Weighted clusters for a compass–Γ-type model on the rhombus-decorated honeycomb lattice, K = (1, 1), Γ = 0.5

Spins 1/2 with Pauli matrices σ = (X, Y, Z) sit on the infinite honeycomb lattice with every bond replaced by two paths of two bonds. Its 2D cell has eight sites (A1, A2, B1 to B6), and B1(0,1) is B1 shifted by (0,1) cells. Each cell's twelve bonds form two symmetry classes:
class 1, K₁ = 1: x-bonds A1–B2, A1–B3, A1–B4; z-bonds A2–B1(0,1), A2–B5, A2–B6 (making three-arm stars)
class 2, K₂ = 1: y-bonds A1–B1, A1–B5, A1–B6(−1,0), A2–B2, A2–B3(1,0), A2–B4(0,1) (making three-arm stars)
H = Σ K σᵞᵢσᵞⱼ + Γ Σ (σᵅᵢσᵝⱼ + σᵝᵢσᵅⱼ) counts each bond once, with Γ = 0.5. Here γ is the bond's own axis, and α and β are the other two. Bound the ground-state energy per site, e.

Bounds are rounded outwards (lower ones down, upper ones up). Unless stated otherwise, gaps and percentages come from the printed numbers.

Let k₁, k₂ be the means of ⟨σᵞσᵞ⟩ over each class and g₁, g₂ those of ⟨σᵅσᵝ + σᵝσᵅ⟩ over each class. Then e = 0.75 k₁ + 0.75 k₂ + 0.375 g₁ + 0.375 g₂. A symmetry that permutes the bonds' axes permutes X, Y and Z with them, by a rotation that includes time reversal if the permutation is odd. One bond is diagonal in Bell states, with levels −1, −1, 0, 2. Term by term, e ≥ −(3/2) × 1 = −1.5000.

Any state bounds e from above. These repeat a unit along the given cell vectors, perhaps with commuting or disjoint gates on top, so that interval arithmetic can evaluate them on the infinite lattice.
optimized unit | repeated by | e ≤
eight unentangled spins | (1,0) (0,1) | −1.125 + 10⁻⁶
eight spins with 12 commuting gates exp(−iθSᶻSᶻ), one a bond, in local axes | (1,0) (0,1) | −1.1442
one 14-site and one 10-site cluster | (1,1) (1,−2) | −1.1419
one 14-site and one 10-site cluster joined by five 4-site gates | (1,1) (1,−2) | −1.1477

For Anderson's cluster bound, spread one cell's total couplings, 6 for k₁, 6 for k₂, 3 for g₁ and 3 for g₂, over the matching terms in a cluster, to make an operator W. Averaged over its symmetry copies, ⟨W⟩ = 8e in the ground state, so e ≥ λ/8 for its lowest eigenvalue λ. The weights can be tuned, and other terms added with weights that cancel over equivalent places, since neither changes that average. These are five of 36 clusters tried with tuned weights, each the best trade-off of bound and simplicity in its size range, except III, picked as a weaker contrast:
I, B1 with its two neighbours and two further sites: B1, A1, A2(0,−1), B2(0,−1), B3(1,−1)
II, A1 with five of its six neighbours and one further site: A1, B2, B1, B6(−1,0), B3, B4, A2
III, A1 with three of its six neighbours and three further sites: A1, B1, B5, B6(−1,0), A2, A2(−1,0), A2(0,−1)
IV, a square with four of its eight neighbours: A1, B2, A2, B5, B1, B3(1,0), B4(0,1), B6(−1,0)
V, A1 with its six neighbours and three further sites: A1, B2, B1, B6(−1,0), B5, B3, B4, A2, B3(1,0), B4(0,1)

The table has certified lower bounds on e, with the number of free weights in brackets. The gap is from a row's best bound to the best trial state's energy, relative to that energy's magnitude, 1.1477.
cluster | sites | bonds by class | equal weights | tuned weights | added pair terms | added four-site terms | gap | seconds
I | 5 | 1+3 | −1.1881 | −1.1871 (2) | −1.1744 (13) | none free | 2.3% | 0.2
II | 7 | 3+3 | −1.1937 | −1.1780 (4) | −1.1633 (44) | not run | 1.4% | 1
III | 7 | 3+3 | −1.2311 | none free | −1.1944 (3) | none free | 4.1% | 0.2
IV | 8 | 2+6 | −1.1688 | −1.1564 (2) | −1.1528 (19) | not run | 0.44% | 0.6
V | 10 | 4+6 | −1.1805 | −1.1543 (10) | not run | not run | 0.58% | 2
On IV, tuned weights close 59% of the gap from −1.1688 and added pair terms 17%. The 5 sites of I beat the 7 of III by 0.02.

Number the sites of IV from 1 to 8. Each row's terms share its weight evenly.
for | terms | equal weight | mean in a ground state of that W | tuned weight
k₁ | 1–2, 3–4 | 6 | −0.848 | 6
k₂ | 1–4, 2–3 | 2 | −0.207 | 2.9
k₂ | 1–5, 1–8, 3–6, 3–7 | 4 | −0.404 | 3.1
g₁ | 1–2, 3–4 | 3 | −0.115 | 3
g₂ | 1–4, 2–3 | 1 | −0.736 | 0.9
g₂ | 1–5, 1–8, 3–6, 3–7 | 2 | −0.577 | 2.1
Equal weights let k₂ be −0.404 on 1–5 but −0.207 on the equivalent 1–4. Tuning gives these two terms the weights 0.78 and 1.5, and both means become −0.221 in a mixture of the tuned W's lowest states. With these rounded weights, interval Cholesky factorization proves W ≥ −9.2505, so e ≥ −1.1564.

That optimum still tells apart operators that the lattice makes equivalent. Added terms equalize the sets (a), (b) and (c) in turn, each the best of up to four tried, using three of the 17 further free weights.
set | added terms | mean just before its turn | weight
(a) | Y₂Y₆, Y₂Y₇, Y₄Y₈, Y₄Y₅ | 0.160 | −1.29
(a) | Y₅Y₈, Y₆Y₇ | 0.291 | 1.29
(b) | X₄X₈, X₄X₅, Z₂Z₆, Z₂Z₇ | −0.095 | −0.93
(b) | X₅X₈, Z₆Z₇ | −0.082 | 0.93
(c) | X₂X₆, X₂X₇, Z₄Z₈, Z₄Z₅ | 0.921 | −0.47
(c) | X₆X₇, Z₅Z₈ | 0.933 | 0.47
The six earlier weights are now 6, 1.97, 4.03, 3, 0.3, 2.7. With this rounding, W ≥ −9.2232, so e ≥ −1.1529, a gain of 0.0035. With unrounded weights, the three steps bring 67%, 25% and 8% of the gain. The table's −1.1528 comes from a separate certificate, with all 19 free weights tuned to seven decimals.

The best lower bound is the table's entry for IV with added pair terms, whose certificate isn't printed. So −1.1528 ≤ e ≤ −1.1477, which is 0.0227 to 0.0278 below the unentangled state's −1.125. Diagonalizing 16 sites with periods (1,0) (1,−2) gives an uncertified −1.1482.
uncertified mean | optimum of cluster IV | best trial state | difference × coefficient in e
k₁ | −0.9307 | −0.9660 | −0.0265
k₂ | −0.1891 | −0.1285 | 0.0455
g₁ | −0.0330 | −0.0043 | 0.0108
g₂ | −0.8015 | −0.8672 | −0.0246
The last column adds up to 0.0052, which differs from cluster IV's gap of 0.0051 owing to rounding.

Retuning cluster IV, without added terms, at other values of Γ gives these bounds, beside its uncertified means:
Γ | e ≥ | k₁ | k₂ | g₁ | g₂
−0.1 | −1.0043 | −0.67 | −0.66 | 0.05 | 0.07
0.1 | −1.0042 | −0.67 | −0.66 | −0.04 | −0.07
0.3 | −1.0514 | −0.78 | −0.46 | −0.08 | −0.46
0.7 | −1.2857 | −0.97 | −0.11 | −0.02 | −0.89
0.9 | −1.4263 | −1.00 | −0.03 | −0.002 | −0.97
1.3 | −1.8819 | 0.33 | −0.50 | −1.32 | −0.48
Used as a trial state at another Γ, the original ground state has energy e + (0.75 g₁ + 0.75 g₂)(Γ − 0.5), which can't be below that row's bound. Since e ≤ −1.1477, Γ = 0.7 gives 0.75 g₁ + 0.75 g₂ ≥ (−1.2857 + 1.1477)/0.2 ≥ −0.690 and Γ = 0.3 gives 0.75 g₁ + 0.75 g₂ ≤ (−1.0514 + 1.1477)/(−0.2) ≤ −0.481.